Ground state of 28 particles with the Riesz repulsion 1/r² in an annulus

28 identical classical particles are confined to the flat annulus 0.5 ≤ ρ ≤ 1. Each of the 378 pairs adds v = 1/r², with r the straight-line distance. Enclose the lowest energy E₀ over all configurations.

Bounds, including the cost of any other n, are rounded outwards (lower ones down, upper ones up). Gaps come from the printed bounds, and shares of the gap are rounded so that they add up.

The tangent in r² at r = 1.44 gives v ≥ 0.9645 − 0.23257r² (rounded outwards). All points lie in a ball of squared radius 1, so Σ_pairs r² ≤ 784, and E₀ ≥ 182. A regular 28-gon at ρ = 1 has the distances 0.224, 0.445, 0.661, 0.868, 1.064, 1.247, 1.414, 1.564, 1.693, 1.802, 1.888, 1.95, 1.987, 2. Unrounded, they give v = 19.94, 5.049, 2.292, 1.328, 0.8832, 0.6431, 0.5000, 0.4090, 0.3487, 0.3080, 0.2806, 0.2630, 0.2532, 0.2500, so E₀ ≤ 914.

The best of 600 numerical descents (one mirror line), with its particles grouped by ρ, and with distances and energies from the unrounded positions:
particles | ρ | azimuths φ (°) | nearest r | Σv within
9 | 0.5 to 0.59 | 1 42 82 121 161 201 240 280 321 | 0.37 to 0.38 | 99.415
19 | 1 | 0 19 38 56 75 95 114 132 151 171 190 208 227 247 266 284 303 322 341 | 0.33 | 285.055
Pairs between rows add 244.122. The total, verified and rounded up, gives E₀ ≤ 628.60.

Let K(x, x′) = Σ_m K_m(ρ, ρ′) cos m(φ − φ′). If each K_m is a positive semidefinite form in a few functions of ρ, then Σ_ij K, with i = j included, is a sum of squares. Subtracting it and sharing the one-body terms among the pairs gives E₀ ≥ 378 min [v − 2K(x, x′) + W(x) + W(x′)] with W = −K(x, x)/27. With functions adapted to the trial configuration above, a semidefinite program picks K at sampled positions, and the minimum is then bounded rigorously on small cells that cover all positions. Its dual, the relaxed optimum, is a pair distribution that no configuration need have. The table gives its (uncertified) particle count and mean ρ in zones cut midway between the rows above. Gaps are relative to 28a|v′(a)| = 517, with a = 0.329 the median nearest distance.
functions for m = 0, 1, … | relaxed optimum | lower bound | gap | seconds
3 2 2 1 1 1 | 3.29 at 0.5, 24.71 at 1 | 458 | 33% | 5.1
4 3 2 2 2 2 1 1 1 | 6.06 at 0.5, 21.94 at 1 | 555.6 | 14% | 4.9
5 4 3 3 3 3 3 2 2 2 1 1 1 1 | 8.14 at 0.53, 19.86 at 1 | 618.1 | 2.0% | 6.1
6 5 5 5 5 5 4 4 4 4 3 3 3 2 2 2 1 1 1 1 | 8.69 at 0.54, 19.31 at 1 | 627.73 | 0.17% | 9.4
8 7 7 7 7 6 6 6 6 6 5 5 5 5 4 4 4 3 3 3 2 2 2 1 1 1 1 1 | 8.71 at 0.54, 19.29 at 1 | 627.81 | 0.15% | 13

A harmonic costs nothing on a thin ring where its own sum vanishes. On the trial's largest row, the unrounded angles give Σ_ij cos m(φ − φ′) = 0.0009, 4×10⁻⁷, 0.0009, 0.01, 0.01, 5×10⁻⁶, 2×10⁻⁵, 7×10⁻⁷, 0.004, 0.005, 1×10⁻⁷, 9×10⁻⁵, 1×10⁻⁶, 0.05 for m = 1 to 14. Of the best kernel's gap of 0.79 (with shares from unrounded values), 20% is the trial's Σ_ij K, led by m = 0 (11%). Passing from sampled positions to whole cells loses 57%, and the rest is pairs above the minimum.

The number n of particles with ρ < 0.796875 is 9 in the trial and 8.71 in the best kernel's relaxed optimum. Once n is fixed, pairs with two, one or no particles there can have separate minima. For n = 9 a new kernel gives 36 × 1.73626 + 171 × 1.68592 + 171 × 1.62203 ≥ 628.16. One more kernel is made for n = 0 to 8 together and one for n = 10 to 28 together (25 s in all), and each n takes the best bound from any kernel, the earlier ones included:
n | E, at least
0 to 6 | 637.13
7 | 633.20
8 | 629.10
9 | 628.16
10 | 631.96
11 | 637.65
12 to 28 | 643.38
Every ground state thus has n = 9, and any other n costs at least 0.5 more. In all, 628.16 ≤ E₀ ≤ 628.60, a gap of 0.085% against the tangent's 86%.